A particle in a polyiamond of 35 triangles

·· ·· ▲A ▼B ▲C ·· ▲D ·· ··
·· ▲E ▼F ▲G ▼H ▲I ▼J ▲K ▼L
·· ▼M ▲N ▼O ▲P ▼Q ▲R ▼S ▲T
▼U ▲V ▼W ▲X ▼Y ▲Z ▼a ▲b ··
▲c ▼d ·· ▼e ▲f ▼g ▲h ▼i ··

These equilateral triangles of side 1 are joined along their common edges. Bound the lowest eigenvalue λ₁ of the continuum −∇² with hard walls. Then enclose the next levels.

Bounds are rounded outwards (lower ones down, upper ones up), and the tabulated levels μ are rounded down. Gaps and ratios come from the printed bounds.

The area is 35√3/4, so Faber–Krahn gives λ₁ ≥ 1.198. Along the three lattice directions, chord lengths ℓ are at most (5, 5, 4) in G, H and O; (5, 4, 4) in I, N, P, Q, R, W, Y, Z and a; (4, 4, 4) in X. Each chord costs at least π²/ℓ², |∇ψ|² is 2/3 of the three squared derivatives' sum, and no triangle, listed or not, has a smaller Σ1/ℓ² than the first, so λ₁ ≥ (2π²/3)(1/25 + 1/25 + 1/16) ≥ 0.9376.

Crouzeix–Raviart functions are linear on each triangle and match only at edge midpoints. Their lowest level μ obeys μu = 16u − 4s, where s sums u over the other edges of an edge's two triangles. By Collatz–Wielandt, the largest s/u for any positive u on the 42 inner edges bounds μ from below:

edge | u | s | s/u ≤
AB | 11 | 25 + 14 = 39 | 3.546
AF | 25 | 11 + 27 + 53 = 91 | 3.640
BC | 14 | 11 + 40 = 51 | 3.643
CH | 40 | 14 + 65 + 68 = 147 | 3.675
DJ | 28 | 61 + 42 = 103 | 3.679
EF | 27 | 25 + 19 + 53 = 97 | 3.593
EM | 19 | 27 + 41 = 68 | 3.579
FG | 53 | 25 + 27 + 65 + 77 = 194 | 3.661
GH | 65 | 40 + 53 + 77 + 68 = 238 | 3.662
GO | 77 | 53 + 65 + 73 + 92 = 283 | 3.676
HI | 68 | 40 + 65 + 61 + 84 = 250 | 3.677
IJ | 61 | 28 + 68 + 84 + 42 = 222 | 3.640
IQ | 84 | 68 + 61 + 96 + 84 = 309 | 3.679
JK | 42 | 28 + 61 + 23 + 42 = 154 | 3.667
KL | 23 | 42 + 42 = 84 | 3.653
KS | 42 | 42 + 23 + 61 + 28 = 154 | 3.667
MN | 41 | 19 + 73 + 58 = 150 | 3.659
NO | 73 | 77 + 41 + 58 + 92 = 268 | 3.672
NW | 58 | 41 + 73 + 41 + 58 = 213 | 3.673
OP | 92 | 77 + 73 + 96 + 92 = 338 | 3.674
PQ | 96 | 84 + 92 + 92 + 84 = 352 | 3.667
PY | 92 | 92 + 96 + 73 + 77 = 338 | 3.674
QR | 84 | 84 + 96 + 61 + 68 = 309 | 3.679
RS | 61 | 42 + 84 + 68 + 28 = 222 | 3.640
Ra | 68 | 84 + 61 + 65 + 40 = 250 | 3.677
ST | 28 | 42 + 61 = 103 | 3.679
UV | 16 | 41 + 17 = 58 | 3.625
VW | 41 | 58 + 16 + 17 + 58 = 149 | 3.635
Vd | 17 | 16 + 41 + 5 = 62 | 3.648
WX | 58 | 58 + 41 + 73 + 41 = 213 | 3.673
XY | 73 | 92 + 58 + 41 + 77 = 268 | 3.672
Xe | 41 | 58 + 73 + 19 = 150 | 3.659
YZ | 77 | 92 + 73 + 65 + 53 = 283 | 3.676
Za | 65 | 68 + 77 + 53 + 40 = 238 | 3.662
Zg | 53 | 77 + 65 + 27 + 25 = 194 | 3.661
ab | 40 | 68 + 65 + 14 = 147 | 3.675
bi | 14 | 40 + 11 = 51 | 3.643
cd | 5 | 17 | 3.400
ef | 19 | 41 + 27 = 68 | 3.579
fg | 27 | 53 + 19 + 25 = 97 | 3.593
gh | 25 | 53 + 27 + 11 = 91 | 3.640
hi | 11 | 14 + 25 = 39 | 3.546

So μ ≥ 16 − 4×103/28 = 9/7, from DJ, IQ, QR and ST. Liu's bound 1/λ₁ ≤ 1/μ + (0.1893h)² allows for what such functions miss on triangles of side h. With h = 1 it gives λ₁ ≥ 1.229. From above, take a continuous piecewise linear ψ with these values on the lattice with h = 1/2, where dots lie on the wall:

             ·   ·   ·       ·
           ·   3   3   ·   ·   ·
         ·   5   7   6   ·   2   ·   ·   ·
       ·   5  10  12  11   8   5   2   ·
     ·   4  10  15  16  14  10   5   ·
       ·   7  14  18  18  14   8   2   ·
 ·   ·   ·   9  15  18  16  11   ·   ·   ·
   ·   1   4   9  14  15  12   6   ·
     ·   1   ·   7  10  10   7   3   ·
   ·   0   ·   ·   4   5   5   3   ·
 ·   ·   ·       ·   ·   ·   ·   ·

With Σψ² = 4779 and Σψψ′ = 12859 over neighbouring pairs, λ₁ ≤ 32(14337 − 12859)/(14337 + 12859) ≤ 1.740. On finer meshes, the same two methods give:

h | edges | μ | lower | upper | gap/upper | time
1/2 | 189 | 1.484 | 1.464 | 1.730 | 15% | 10 ms
1/4 | 798 | 1.5466 | 1.541 | 1.644 | 6.3% | 30 ms
1/8 | 3276 | 1.5724 | 1.571 | 1.612 | 2.5% | 70 ms
1/16 | 13272 | 1.583 | 1.582 | 1.600 | 1.1% | 1.2 s (also bounding λ₂ to λ₉)

The finest mesh also proves λ₂ ≥ ρ = 3.55. For a normalized trial state u of energy Λ < ρ and a field σ with div σ = −Λu, let η² = ∫|σ − ∇u|². Lehmann–Goerisch gives 1/λ₁ ≤ 1/Λ + ρη²/(Λ²(ρ − Λ)).

degree | triangles | η² | lower | upper Λ | gap/upper | time
2 | 140 | 0.032 | 1.556 | 1.6136 | 3.6% | 20 ms
4 | 140 | 0.0084 | 1.581 | 1.597 | 1.0% | 30 ms
2 | 296, graded | 0.0042 | 1.5873 | 1.5949 | 0.48% | 20 ms
4 | 452, graded | 3.9×10⁻⁵ | 1.591194 | 1.5912655 | 0.0045% | 90 ms

With λ₇ ≥ 9.18 and six trial states of degree 4, the matrix form of the same bound gives:

level | Liu, h = 1/16 | lower | upper | upper over λ₁'s
2 | 3.553 | 3.56141 | 3.56151 | 2.24
3 | 4.117 | 4.14436 | 4.14481 | 2.60
4 | 5.805 | 5.82400 | 5.82436 | 3.66
5 | 7.549 | 7.5864 | 7.5879 | 4.77
6 | 7.686 | 7.7215 | 7.7232 | 4.85